Weighted Anderson clusters for the spin-1 Heisenberg distorted diamond chain

Each cell n ∈ ℤ has spins aₙ, bₙ and cₙ of length 1 (ħ = 1), and

H = Σₙ [aₙ·bₙ + cₙ·aₙ₊₁ + 1.5 bₙ·cₙ + 0.75 (aₙ·cₙ + bₙ·aₙ₊₁)].

Bound the ground-state energy per cell, e, by sharing each coupling among its copies in a finite cluster, equally and then optimally.

Gaps come from the printed, rounded bounds.

If the translates of K add up to H, then e is at least K's lowest level. All bounds are verified and rounded outwards. On the consecutive sites a₁, b₁, c₁, a₂ (written a₁…a₂), equal shares give

K = a₁·b₁ + c₁·a₂ + (3/2) b₁·c₁ + (3/4) (a₁·c₁ + b₁·a₂).

The sectors of K begin at −4 for total spin 0 (3 multiplets), −4.242 for 1 (6), −3.035 for 2 (6), 0.229 for 3 (3) and 5 for 4 (1). The lowest is a root of 64λ⁴ + 624λ³ + 2072λ² + 2724λ + 1179. So e ≥ −4.242.

On a₁…c₂, equal shares give

K = (1/2) (a₁·b₁ + a₂·b₂) + c₁·a₂ + (3/4) (b₁·c₁ + b₂·c₂ + b₁·a₂) + (3/8) (a₁·c₁ + a₂·c₂).

The lowest sectors of K begin at −4.757 for total spin 0 (15 multiplets), −4.368 for 1 (36), −3.627 for 2 (40) and −2.457 for 3 (29). So e ≥ −4.757.

The lowest multiplet has ⟨a₁·b₁⟩ = −1.75 and ⟨a₂·b₂⟩ = −0.24; ⟨b₁·c₁⟩ = 0.89 and ⟨b₂·c₂⟩ = −1.99; ⟨a₁·c₁⟩ = −1.14 and ⟨a₂·c₂⟩ = 0.23. To first order, moving part of a positive coupling to a copy with a higher mean raises the level. Optimizing and rounding gives

K = 0.35 a₁·b₁ + 0.65 a₂·b₂ + c₁·a₂ + 0.9 b₁·c₁ + 0.6 b₂·c₂ + 0.25 a₁·c₁ + 0.5 a₂·c₂ + 0.75 b₁·a₂.

The lowest sectors of K begin at −4.2114 for total spin 0, −4.163 for 1, −3.624 for 2 and −2.863 for 3. So e ≥ −4.212.

Matrix-product states of bond dimension χ give e ≤ −3.99999 (χ = 2), −4.037 (χ = 4), −4.113 (χ = 8), −4.115 (χ = 16) and −4.116 (χ = 32 to 48). For 9 of the 14 clusters tried, picked by their results, the table has the lower bound with equal shares, that level's total spin, and the bound with optimized shares. A gap is the distance to −4.116 as a fraction of |e| ≈ 4.116.

cluster | spins | states | equal shares | total spin | gap | optimized | gap | time
a₁…a₂ | 4 | 81 | −4.242 | 1 | 3.1% | −4.242 | 3.1% | 0.01 s
b₁…c₂ | 5 | 243 | −4.216 | 1 | 2.4% | −4.216 | 2.4% | 0.01 s
a₁…c₂ | 6 | 729 | −4.757 | 0 | 16% | −4.212 | 2.3% | 0.05 s
a₁…a₃ | 7 | 2187 | −4.174 | 1 | 1.4% | −4.149 | 0.80% | 0.1 s
b₁…b₃ | 7 | 2187 | −4.781 | 0 | 16% | −4.188 | 1.7% | 0.2 s
c₁…c₃ | 7 | 2187 | −4.781 | 0 | 16% | −4.188 | 1.7% | 0.2 s
b₁…c₃ | 8 | 6561 | −4.226 | 0 | 2.7% | −4.143 | 0.66% | 0.3 s
a₁…c₃ | 9 | 19683 | −4.267 | 0 | 3.7% | −4.140 | 0.58% | 1 s
b₁…a₄ | 9 | 19683 | −4.267 | 0 | 3.7% | −4.140 | 0.58% | 1 s

So −4.140 ≤ e ≤ −4.116. The lower bound comes from the row b₁…a₄, whose shares are listed below. The cluster b₁…b₃, which cuts a₁·b₁, a₁·c₁ on the left and b₃·c₃, a₃·c₃, b₃·a₄ on the right, leaves an optimized gap of 0.072, which is 2.2 times the 0.033 of a₁…a₃, which cuts c₀·a₁, b₀·a₁ on the left and a₃·b₃, a₃·c₃ on the right. On a₁…a₃ optimizing gains 0.025. With the rest kept equal, reweighting aₙ·bₙ and cₙ·aₙ₊₁ alone recovers 15% of the unrounded gain; bₙ·cₙ alone, under 0.1%; aₙ·cₙ and bₙ·aₙ₊₁ alone, 14% (separate gains need not add up).

On b₁…a₄, the rounded shares below, listed from left to right, prove e ≥ −4.140. At the optimum, some state of the lowest level gives all copies of a term one mean. The means are uncertified.

term | copies' means at equal shares | new shares | common mean at the optimum | trial state
aₙ·bₙ | −1.10, −1.65 | 0.49, 0.51 | −1.161 | −1.204
cₙ·aₙ₊₁ | −0.51, −0.73, −1.84 | 0.19, 0.64, 0.17 | −1.149 | −1.204
bₙ·cₙ | −1.93, −0.98, 0.38 | 0.17, 0.84, 0.49 | −1.095 | −1.128
aₙ·cₙ | −0.65, −0.71 | 0.38, 0.37 | −0.121 | −0.011
bₙ·aₙ₊₁ | 0.42, −0.20, −0.57 | 0.14, 0.47, 0.14 | −0.128 | −0.011

Periodic rings have the uncertified energies per cell −4.2038 for 2 cells (below [−4.140, −4.116]) and −4.1324 for 3 (inside).

With coupling J on aₙ·cₙ and bₙ·aₙ₊₁, the cluster a₁…c₂ has these rounded best shares. The upper bounds use χ ≤ 16.

J | equal-share bound | shares of aₙ·bₙ | bₙ·cₙ | aₙ·cₙ | e ≥ | e ≤
0.375 | −4.670 | 0.25, 0.75 | 1, 0.5 | 0.25, 0.125 | −4.438 | −4.392
1.125 | −5.544 | 0.5, 0.5 | 1, 0.5 | 0.5, 0.625 | −4.711 | −4.505
1.5 | −6.533 | 0.25, 0.75 | 1, 0.5 | 0.5, 1 | −5.465 | −5.337
2.25 | −8.769 | 0.25, 0.75 | 1, 0.5 | 0.25, 2 | −7.428 | −7.337